Frustration among twelve commuting Pauli strings on six qubits

Each site has a spin ½ with Pauli matrices X, Y, Z, and a string is a product of these. Using the relations among its commuting terms, find the lowest eigenvalue E₀ of
  (a) H = 2Y₁Z₂ − 2Y₁Z₃ − Z₂Z₃ − 2Z₅Z₆ − Y₁X₄Z₅ − Y₁X₄Z₆ − 2Z₂X₄Z₆ − 2Z₃X₄Z₅ − 3Z₃X₄Z₆ + 3Y₄Y₅X₆ − 2Y₄X₅Y₆ − 2X₁X₂Y₃Y₄
  (b) H = −X₁Y₃ − Z₂Y₃ − Z₅Y₆ + X₁Y₄Z₅ + X₁Y₄Y₆ − Y₃Y₄Z₅ − Y₃Y₄Y₆ + X₄X₅Z₆ − X₄Y₅X₆ − X₁Y₃Z₅Y₆ + Z₂Z₄Y₅Z₆ − Y₃Z₄Y₅Z₆
  (c) H = −2X₁X₂ − 2X₁X₃ + X₂X₃ − 2Z₅Z₆ − X₁X₄Z₅ + X₁X₄Z₆ − 2X₂X₄Z₆ − 2X₃X₄Z₅ − 2X₃X₄Z₆ − Y₄Y₅Y₆ − 2Y₁Y₂Y₃Y₄ + 2X₂X₃Z₅Z₆
  (d) H = −Z₁X₂ − Z₁Y₃ − Z₅Z₆ + Z₁X₄Z₅ − Z₁X₄Z₆ − Y₃X₄Z₅ − Y₃X₄Z₆ + Y₄Y₅Y₆ − X₁Z₂X₃Y₄ − X₂Z₄X₅Y₆ − X₂Z₄Y₅X₆ − Y₃Z₄X₅Y₆

(a) Give each string the sign that H favours: g₁ = −Y₁Z₂, g₂ = Y₁Z₃, g₃ = Z₂Z₃, g₄ = Z₅Z₆, g₅ = Y₁X₄Z₅, g₆ = Y₁X₄Z₆, g₇ = Z₂X₄Z₆, g₈ = Z₃X₄Z₅, g₉ = Z₃X₄Z₆, g₁₀ = −Y₄Y₅X₆, g₁₁ = Y₄X₅Y₆, g₁₂ = X₁X₂Y₃Y₄. With the projectors uₖ = (1 − gₖ)/2,
  H = −23 + 4u₁ + 4u₂ + 2u₃ + 4u₄ + 2u₅ + 2u₆ + 4u₇ + 4u₈ + 6u₉ + 6u₁₀ + 4u₁₁ + 4u₁₂.

Where a product is −1, at least one factor is −1. Among the frustrated products are
  g₁g₂g₃ = (−Z₂Z₃)(Z₂Z₃) = −1, so u₁ + u₂ + u₃ ≥ 1
  g₁g₆g₇ = (−Z₂X₄Z₆)(Z₂X₄Z₆) = −1, so u₁ + u₆ + u₇ ≥ 1
  g₄g₁₀g₁₁ = (−Y₄X₅Y₆)(Y₄X₅Y₆) = −1, so u₄ + u₁₀ + u₁₁ ≥ 1
With weights 2, 2 and 4 they add up to 4u₁ + 2u₂ + 2u₃ + 4u₄ + 2u₆ + 2u₇ + 4u₁₀ + 4u₁₁ ≥ 8. No coefficient exceeds H's, so E₀ ≥ −23 + 8 = −15.

The strings g₁, g₂, g₄, g₅, g₁₀ and g₁₂ are independent, so some state has g₁ = −1, g₂ = g₄ = g₅ = g₁₀ = g₁₂ = 1. In it
  g₃ = −g₁g₂ = 1
  g₆ = g₄g₅ = 1
  g₇ = −g₁g₄g₅ = 1
  g₈ = g₂g₅ = 1
  g₉ = g₂g₄g₅ = 1
  g₁₁ = −g₄g₁₀ = −1
It pays for g₁ and g₁₁, and has energy −23 + 4 + 4 = −15. The bounds meet, so E₀ = −15.

(b) Let g₁ = X₁Y₃, g₂ = Z₂Y₃, g₃ = Z₅Y₆, g₄ = −X₁Y₄Z₅, g₅ = −X₁Y₄Y₆, g₆ = Y₃Y₄Z₅, g₇ = Y₃Y₄Y₆, g₈ = −X₄X₅Z₆, g₉ = X₄Y₅X₆, g₁₀ = X₁Y₃Z₅Y₆, g₁₁ = −Z₂Z₄Y₅Z₆, g₁₂ = Y₃Z₄Y₅Z₆. Then
  H = −12 + 2u₁ + 2u₂ + 2u₃ + 2u₄ + 2u₅ + 2u₆ + 2u₇ + 2u₈ + 2u₉ + 2u₁₀ + 2u₁₁ + 2u₁₂.

Among the frustrated products are
  g₁g₄g₆ = (−Y₃Y₄Z₅)(Y₃Y₄Z₅) = −1, so u₁ + u₄ + u₆ ≥ 1
  g₁g₅g₇ = (−Y₃Y₄Y₆)(Y₃Y₄Y₆) = −1, so u₁ + u₅ + u₇ ≥ 1
  g₂g₁₁g₁₂ = (−Y₃Z₄Y₅Z₆)(Y₃Z₄Y₅Z₆) = −1, so u₂ + u₁₁ + u₁₂ ≥ 1
  g₄g₇g₁₀ = (−X₁Y₃Z₅Y₆)(X₁Y₃Z₅Y₆) = −1, so u₄ + u₇ + u₁₀ ≥ 1
  g₅g₆g₁₀ = (−X₁Y₃Z₅Y₆)(X₁Y₃Z₅Y₆) = −1, so u₅ + u₆ + u₁₀ ≥ 1
With weights 1, 1, 2, 1 and 1 they add up to 2u₁ + 2u₂ + 2u₄ + 2u₅ + 2u₆ + 2u₇ + 2u₁₀ + 2u₁₁ + 2u₁₂ ≥ 6, so E₀ ≥ −12 + 6 = −6.

The strings g₁, g₂, g₃, g₄ and g₈ are independent, so some state has g₁ = g₂ = g₃ = g₄ = g₈ = 1. In it
  g₅ = g₃g₄ = 1
  g₆ = −g₁g₄ = −1
  g₇ = −g₁g₃g₄ = −1
  g₉ = g₃g₈ = 1
  g₁₀ = g₁g₃ = 1
  g₁₁ = −g₁g₂g₄g₈ = −1
  g₁₂ = g₁g₄g₈ = 1
It pays for g₆, g₇ and g₁₁, and has energy −12 + 2 + 2 + 2 = −6. The bounds meet, so E₀ = −6.

(c) Let g₁ = X₁X₂, g₂ = X₁X₃, g₃ = −X₂X₃, g₄ = Z₅Z₆, g₅ = X₁X₄Z₅, g₆ = −X₁X₄Z₆, g₇ = X₂X₄Z₆, g₈ = X₃X₄Z₅, g₉ = X₃X₄Z₆, g₁₀ = Y₄Y₅Y₆, g₁₁ = Y₁Y₂Y₃Y₄, g₁₂ = −X₂X₃Z₅Z₆. Then
  H = −20 + 4u₁ + 4u₂ + 2u₃ + 4u₄ + 2u₅ + 2u₆ + 4u₇ + 4u₈ + 4u₉ + 2u₁₀ + 4u₁₁ + 4u₁₂.

Among the frustrated products are
  g₁g₂g₃ = (X₂X₃)(−X₂X₃) = −1, so u₁ + u₂ + u₃ ≥ 1
  g₂g₆g₉ = (−X₃X₄Z₆)(X₃X₄Z₆) = −1, so u₂ + u₆ + u₉ ≥ 1
  g₇g₈g₁₂ = (X₂X₃Z₅Z₆)(−X₂X₃Z₅Z₆) = −1, so u₇ + u₈ + u₁₂ ≥ 1
With weights 2, 2 and 4 they add up to 2u₁ + 4u₂ + 2u₃ + 2u₆ + 4u₇ + 4u₈ + 2u₉ + 4u₁₂ ≥ 8, so E₀ ≥ −20 + 8 = −12.

The strings g₁, g₂, g₄, g₅, g₁₀ and g₁₁ are independent, so some state has g₁ = g₂ = g₄ = g₅ = g₁₀ = g₁₁ = 1. In it
  g₃ = −g₁g₂ = −1
  g₆ = −g₄g₅ = −1
  g₇ = g₁g₄g₅ = 1
  g₈ = g₂g₅ = 1
  g₉ = g₂g₄g₅ = 1
  g₁₂ = −g₁g₂g₄ = −1
It pays for g₃, g₆ and g₁₂, and has energy −20 + 2 + 2 + 4 = −12. The bounds meet, so E₀ = −12.

(d) Let g₁ = Z₁X₂, g₂ = Z₁Y₃, g₃ = Z₅Z₆, g₄ = −Z₁X₄Z₅, g₅ = Z₁X₄Z₆, g₆ = Y₃X₄Z₅, g₇ = Y₃X₄Z₆, g₈ = −Y₄Y₅Y₆, g₉ = X₁Z₂X₃Y₄, g₁₀ = X₂Z₄X₅Y₆, g₁₁ = X₂Z₄Y₅X₆, g₁₂ = Y₃Z₄X₅Y₆. Then
  H = −12 + 2u₁ + 2u₂ + 2u₃ + 2u₄ + 2u₅ + 2u₆ + 2u₇ + 2u₈ + 2u₉ + 2u₁₀ + 2u₁₁ + 2u₁₂.

Among the frustrated products are
  g₃g₄g₅ = (−Z₁X₄Z₆)(Z₁X₄Z₆) = −1, so u₃ + u₄ + u₅ ≥ 1
  g₆g₈g₁₂ = (−Y₃Z₄X₅Y₆)(Y₃Z₄X₅Y₆) = −1, so u₆ + u₈ + u₁₂ ≥ 1
With weights 2 and 2 they add up to 2u₃ + 2u₄ + 2u₅ + 2u₆ + 2u₈ + 2u₁₂ ≥ 4, so E₀ ≥ −12 + 4 = −8.

The strings g₁, g₂, g₃, g₄, g₈ and g₉ are independent, so some state has g₁ = g₂ = g₃ = g₉ = 1, g₄ = g₈ = −1. In it
  g₅ = −g₃g₄ = 1
  g₆ = −g₂g₄ = 1
  g₇ = −g₂g₃g₄ = 1
  g₁₀ = g₁g₄g₈ = 1
  g₁₁ = g₁g₃g₄g₈ = 1
  g₁₂ = g₂g₄g₈ = 1
It pays for g₄ and g₈, and has energy −12 + 2 + 2 = −8. The bounds meet, so E₀ = −8.